Classical Heisenberg spins on the stuffed honeycomb lattice, with J₁, J₁′, J₂ and J₃

The infinite stuffed honeycomb lattice consists of the integer points (x, y), of type A where x − y is divisible by 3 and B elsewhere, with metric R² = x² + xy + y². Each site has a classical unit vector S in three dimensions, and H = Σ J Sᵢ·Sⱼ, counting each pair once, with couplings labelled by symmetry class.

class | R² | example | pairs per site
1 | 1 | (0,0) to (1,0), A–B | 2
1′ | 1 | (1,0) to (0,1), B–B | 1
2 | 3 | (2,0) to (0,1), B–B | 2
3 | 4 | (0,0) to (2,0), A–B | 2

Bound the ground-state energy per site, E₀, for (J₁, J₁′, J₂, J₃) = (−4, 4, 1, 3), (4, 1, 2, 2), (6, 6, 5, −6) and (5, 5, 1, −1).

Decimal bounds are rounded outwards (lower ones down, upper ones up). Gaps come from the printed bounds.

The Luttinger–Tisza method relaxes |S| = 1 on every site to ⟨|S|²⟩ = 1 on average. The energy is then a quadratic form in Fourier modes, so E₀ ≥ min λ(k), where λ is the lowest eigenvalue of Λ = ½ Σ J e^(ik·r), summed over the separations r from one sublattice to another. Here k·r = ux + vy, and the sublattices are those of (0,0), (0,1) and (1,0). The nonzero upper entries are
Λ₁₂ = (1/2)J₁(e^(i(u−v)) + e^(iv) + e^(−iu)) + (1/2)J₃(e^(2iu) + e^(−2iv) + e^(i(−2u+2v)))
Λ₁₃ = (1/2)J₁(e^(iu) + e^(−iv) + e^(i(−u+v))) + (1/2)J₃(e^(i(2u−2v)) + e^(2iv) + e^(−2iu))
Λ₂₂ = Λ₃₃ = J₂(cos(2u−v) + cos(u+v) + cos(u−2v))
Λ₂₃ = (1/2)J₁′(e^(i(u−v)) + e^(iv) + e^(−iu))

Symmetric points of the zone, with some exact eigenvalues, are:
k₁ = (0°, 0°): (6J₂ − 3J₁′)/2, and two more
k₂ = (120°, 0°): −3J₂/2 (×2), 0
k₃ = (120°, 60°): (J₁′ − 2J₂)/2, and two more

For (−4, 4, 1, 3), in terms of each class's mean C = ⟨Sᵢ·Sⱼ⟩, the energy per site is E = −8C₁ + 4C₁′ + 2C₂ + 6C₃ ≥ −20. A squared sum of the spins a, b, c, … of a cluster is never negative, and averaging it over the cluster's symmetry images constrains these means. Brackets give the classes of its pairs. Elaborate squares can do better than simple ones, but are listed only where they match the best bound from λ.
On the centred triangle a (1,−1), b (1,0), c (2,0), d (0,1) [ab, bc, bd in class 1′; ac, ad, cd in 2], ⟨|a + b + c + d|²⟩ = 4 + 6C₁′ + 6C₂, so L₁ = 2 + 3C₁′ + 3C₂ ≥ 0.
On the centred triangle a (1,−1), b (−1,0), c (0,0), d (0,1) [ac, bc, cd in 1; ab, ad, bd in 2], ⟨|a + b − c + d|²⟩ = 4 − 6C₁ + 6C₂, so L₂ = 2 − 3C₁ + 3C₂ ≥ 0.
On a (1,−1), b (0,0), c (1,0), d (2,0), e (0,1) [ab, bc, be in 1; ac, cd, ce in 1′; ad, ae, de in 2; bd in 3], ⟨|2b + d − a − c − e|²⟩ = 8 − 12C₁ + 2C₁′ − 2C₂ + 4C₃, so L₃ = 4 − 6C₁ + C₁′ − C₂ + 2C₃ ≥ 0. So E + 32/3 = (11/12)L₁ + (1/6)L₂ + (5/4)L₃ + (7/2)(1 + C₃) ≥ 0.
In floating point, λ = −3, −3/2, −10.8140 at the symmetric points. The least found is −10.8140, at k₃. That is weaker than the bound so far. The eigenvector at (−60°, 60°) would need |S|² = (1.26, 0.87, 0.87) on the sublattices.
Lyons and Kaplan fix ⟨|S|²⟩ on each type of site, so a shift of Λ’s diagonal that sums to zero costs unit spins nothing. Adding 7/3 on A and −7/6 on B lifts the least λ to −32/3, at k₃.
Collinear spins at azimuth k·r + φ on the site at r (one φ for each sublattice), with k = (120°, 60°), φ = (0°, −60°, 60°), all at polar angle 90° (as whenever none is given), have C = (1/3, −1/3, −1/3, −1) and E = −32/3. So E₀ = −32/3. Relative to the size of the upper bound, the gaps were 88% (bonds) and 0 (squares).

For (4, 1, 2, 2), E = 8C₁ + C₁′ + 4C₂ + 4C₃ ≥ −17.
On (0,0), (1,0), (0,1) [ab, ac in 1; bc in 1′], ⟨|2a + b + c|²⟩ = 6 + 8C₁ + 2C₁′, so L₄ = 3 + 4C₁ + C₁′ ≥ 0.
On (0,0), (1,0), (2,0) [ab in 1; bc in 1′; ac in 3], ⟨|2a + b + c|²⟩ = 6 + 4C₁ + 2C₁′ + 4C₃, so L₅ = 3 + 2C₁ + C₁′ + 2C₃ ≥ 0.
On a (1,−1), b (0,0), c (2,0), d (0,1) [ab, bd in 1; ac, ad, cd in 2; bc in 3], L₆ = ⟨|a + 2b + c + d|²⟩ = 7 + 8C₁ + 6C₂ + 4C₃ ≥ 0. So E + 23/3 = (1/3)L₄ + (2/3)L₅ + (2/3)L₆ ≥ 0.
Here λ = −9.5189, −3, −3.1375 at the symmetric points. The least found is −9.5189, at k₁. That is weaker than the bound so far. The eigenvector at (0°, 0°) would need |S|² = (1.92, 0.54, 0.54) on the sublattices.
Adding 90/11 on A and −45/11 on B lifts the least λ to −7.1542, at k₁. A grid of N steps along each reciprocal period misses at most B(2π/N)²/8, where B sums bounds on Λ's second derivatives in those phases. With B = 50/3, the grid N = 8192 (refined only where needed, in interval arithmetic) has the least λ = −7.1542, and so proves E₀ ≥ −7.1543.
Collinear spins with k = (0°, 0°), φ = (0°, 180°, 180°) have C = (−1, 1, 1, −1) and E = −7. Noncoplanar spins with k = (111.2°, −8.8°), φ = (180°, −120°, 120°) and polar angles (0.3°, 148.4°, 148.4°) have C = (−0.8515, 0.7023, 0.5911, −0.8522) and E ≤ −7.1541. So −7.1543 ≤ E₀ ≤ −7.1541. The gaps were 138% (bonds), 7.2% (squares) and 0.0028% (Lyons–Kaplan, all from the grid and rounding).

For (6, 6, 5, −6), E = 12C₁ + 6C₁′ + 10C₂ − 12C₃ ≥ −40.
On the sites of L₂, ⟨|a + b + c + d|²⟩ = 4 + 6C₁ + 6C₂, so L₇ = 2 + 3C₁ + 3C₂ ≥ 0.
On the rhombus a (0,0), b (1,0), c (−1,1), d (0,1) [ab, ac, ad in 1; bd, cd in 1′; bc in 2], ⟨|a + b + c + d|²⟩ = 4 + 6C₁ + 4C₁′ + 2C₂, so L₈ = 2 + 3C₁ + 2C₁′ + C₂ ≥ 0. So E + 64/3 = (2/3)L₁ + 2L₇ + 2L₈ + 12(1 − C₃) ≥ 0.
Here λ = 0, −15/2, −21.4356 at the symmetric points. The least found is −21.4356, at k₃. That is weaker than the bound so far. The eigenvector at (120°, 60°) would need |S|² = (1.16, 0.92, 0.92) on the sublattices.
Adding 8/3 on A and −4/3 on B lifts the least λ to −64/3, at k₃.
Collinear spins with k = (120°, 60°), φ = (0°, 120°, −120°) have C = (−1/3, −1/3, −1/3, 1) and E = −64/3. So E₀ = −64/3. The gaps were 88% (bonds) and 0 (squares).

For (5, 5, 1, −1), E = 10C₁ + 5C₁′ + 2C₂ − 2C₃ ≥ −19.
On the sites of L₃, ⟨|a + 2b + c − d + e|²⟩ = 8 + 12C₁ + 2C₁′ − 2C₂ − 4C₃, so L₉ = 4 + 6C₁ + C₁′ − C₂ − 2C₃ ≥ 0. So E + 23/3 = (1/2)L₁ + (1/12)L₇ + (5/4)L₈ + L₉ ≥ 0.
Here λ = −4.7281, −3/2, −7.6714 at the symmetric points. The least found is −7.6714, at k₃. That is weaker than the bound so far.
Adding 1/3 on A and −1/6 on B lifts the least λ to −23/3, at k₃.
Collinear spins with k = (120°, 60°), φ = (0°, 120°, −120°) have C = (−1/3, −1/3, −1/3, 1) and E = −23/3. So E₀ = −23/3. The gaps were 148% (bonds) and 0 (squares).